A lower bound from overlapping impurity models for [8]dendralene in the Hubbard model

The molecule is C₁₆H₁₈, with the SMILES C=CC(=C)C(=C)C(=C)C(=C)C(=C)C(=C)C=C. Its 16 carbons, numbered in that order, have one π orbital each, and the 15 bonds are 1–2–3–4, 5–6, 7–8, 9–10, 11–12, 13–14, 15–16, 3–5, 5–7, 7–9, 9–11, 11–13 and 13–15. The Hamiltonian is H = −t Σ hᵢⱼ + U Σ nᵢ↑nᵢ↓, where hᵢⱼ = Σσ (c†ᵢσ cⱼσ + h.c.) hops along a bond. Here t = 1 and U = 4, so energies are in units of t.

We bound E₀, the lowest energy of this finite lattice model with 16 π electrons, by writing H as small impurity models plus free electrons.

Bounds are rounded outwards (lower ones down, upper ones up). Gaps and their percentages come from the printed numbers.

The Hückel levels are ±2.312, ±2.026, ±1.618, ±1.189, ±0.841, ±0.618, ±0.494 and ±0.433, so 16 free electrons close a shell below a gap of 0.866. The best determinant found, which breaks spin symmetry with |n↑ − n↓| up to 0.88, gives −6.901 and a matrix-product state of bond dimension 320 gives E₀ ≤ −8.658. The difference, 1.757, serves as the correlation energy.

Let P be the spin-summed density matrix of free electrons at a temperature τ. For τ = 1, the best of seven tried for single atoms, the chemical potential is 0.00 and the occupations, each rounded from its full value, are 1.82, 1.77, 1.67, 1.53, 1.40, 1.30, 1.24, 1.21, 0.79, 0.76, 0.70, 0.60, 0.47, 0.33, 0.23 and 0.18. In P, atom i is tied to just one other orbital, its bath fᵢ ∝ Σ Pᵢⱼcⱼ over j ≠ i. Since 4n↑n↓ = 2(n − 1)² + 2(n − 1), we take from H, for each atom, the two-orbital piece 2(nᵢ − 1)² − vΣσ(c†ᵢσfᵢσ + h.c.), with fᵢ normalized. What remains has no interaction, and the lowest energies of all the parts add up to a lower bound, although the fᵢ overlap. A piece's lowest energy is 1 − √(1 + 4v²). Below, fᵢ is row i of 100P, rounded and without its smallest entries, for the first of the equivalent atoms; v is tuned; and the slack is the piece's mean in the symmetry-averaged trial state less its bound.

atoms | fᵢ ∝ | v | energy ≥ | slack
1, 16 | 44c₂ − 3c₄ − 3c₅ | 0.44 | −0.3321 | 0.035
2, 15 | 44c₁ + 38c₃ − 3c₆ − 2c₇ | 0.65 | −0.6402 | 0.096
3, 13 | 41c₄ + 38c₂ + 36c₅ − 2c₈ − 2c₉ | 0.76 | −0.8195 | 0.159
4, 14 | 41c₃ − 3c₁ − 3c₆ − 2c₇ | 0.41 | −0.2933 | 0.059
5, 11 | 41c₆ + 36c₃ + 36c₇ − 3c₁ − 2c₁₀ − 2c₁₁ | 0.75 | −0.8028 | 0.157
6, 12 | 41c₅ − 3c₂ − 3c₄ − 3c₈ − 2c₉ | 0.4 | −0.2807 | 0.058
7, 9 | 41c₈ + 36c₅ + 36c₉ − 2c₂ − 2c₄ − 2c₁₂ − 2c₁₃ | 0.75 | −0.8028 | 0.157
8, 10 | 41c₇ − 3c₆ − 3c₁₀ − 2c₃ − 2c₁₁ | 0.4 | −0.2807 | 0.059

The 16 pieces add up to at least −8.5042. H's one-body matrix less theirs has eigenvalues e = ±0.486, ±0.328, ±0.160, ±0.054, ±0.015, ±0.003, ±0.002 and ±0.0005, and the remainder is Σ e(n − 1) over those orbitals. With 16 electrons Σ e(n − 1) is at least −2.098, so E₀ ≥ −2.098 − 8.5042 = −10.6022. The 16 pieces' slacks add up to 1.560, which is 80% of the 1.9442 between this and the upper bound. The pieces take so much hopping that the gap at the Fermi level shrinks from 0.866 to almost nothing in the remainder.

With P unrounded, τ sets how far the baths reach. A piece can also be a bond with its baths (orthogonalized to it and each other), any one-body terms and tuned shares of U. Each bound is found and verified in about 0.1 s for atoms and 0.6 s for bonds, and gaps are shares of the correlation energy.

τ | neighbours' share of Σ Pᵢⱼ², i ≠ j | E₀ ≥ from 16 atoms | gap | E₀ ≥ from 15 bonds | gap
0.1 | 86% | −11.638 | 170% | −9.312 | 37%
0.2 | 89% | −11.318 | 151% | −9.404 | 42%
0.3 | 92% | −11.019 | 134% | −9.426 | 44%
0.5 | 96% | −10.691 | 116% | −9.280 | 35%
0.7 | 98% | −10.581 | 109% | −9.140 | 27%
1 | 99% | −10.570 | 109% | −9.024 | 21%
2 | 99.9% | −10.678 | 115% | −8.981 | 18%

At τ = 2, the 20 connected triples with their baths (up to six orbitals, 25 s) give E₀ ≥ −8.878, a gap of 13%. Without baths, the bounds and gaps are −19.060 (592%) for atoms, −14.202 (316%) for bonds, −10.972 (132%) for triples and −9.093 (25%) for connected sets of four. At best, −8.878 ≤ E₀ ≤ −8.658. At other U, the best of those temperatures give:

U | best determinant | E₀ ≤ | τ | E₀ ≥ from atoms | gap | τ | E₀ ≥ from bonds | gap
0.5 | −17.0596 | −17.1572 | 0.2 | −17.2918 | 138% | 0.1 | −17.1738 | 17%
1 | −15.059 | −15.447 | 0.2 | −15.875 | 110% | 0.1 | −15.510 | 16%
2 | −11.271 | −12.576 | 0.3 | −13.695 | 86% | 1 | −12.768 | 15%
8 | −3.672 | −4.973 | 2 | −6.771 | 138% | 2 | −5.295 | 25%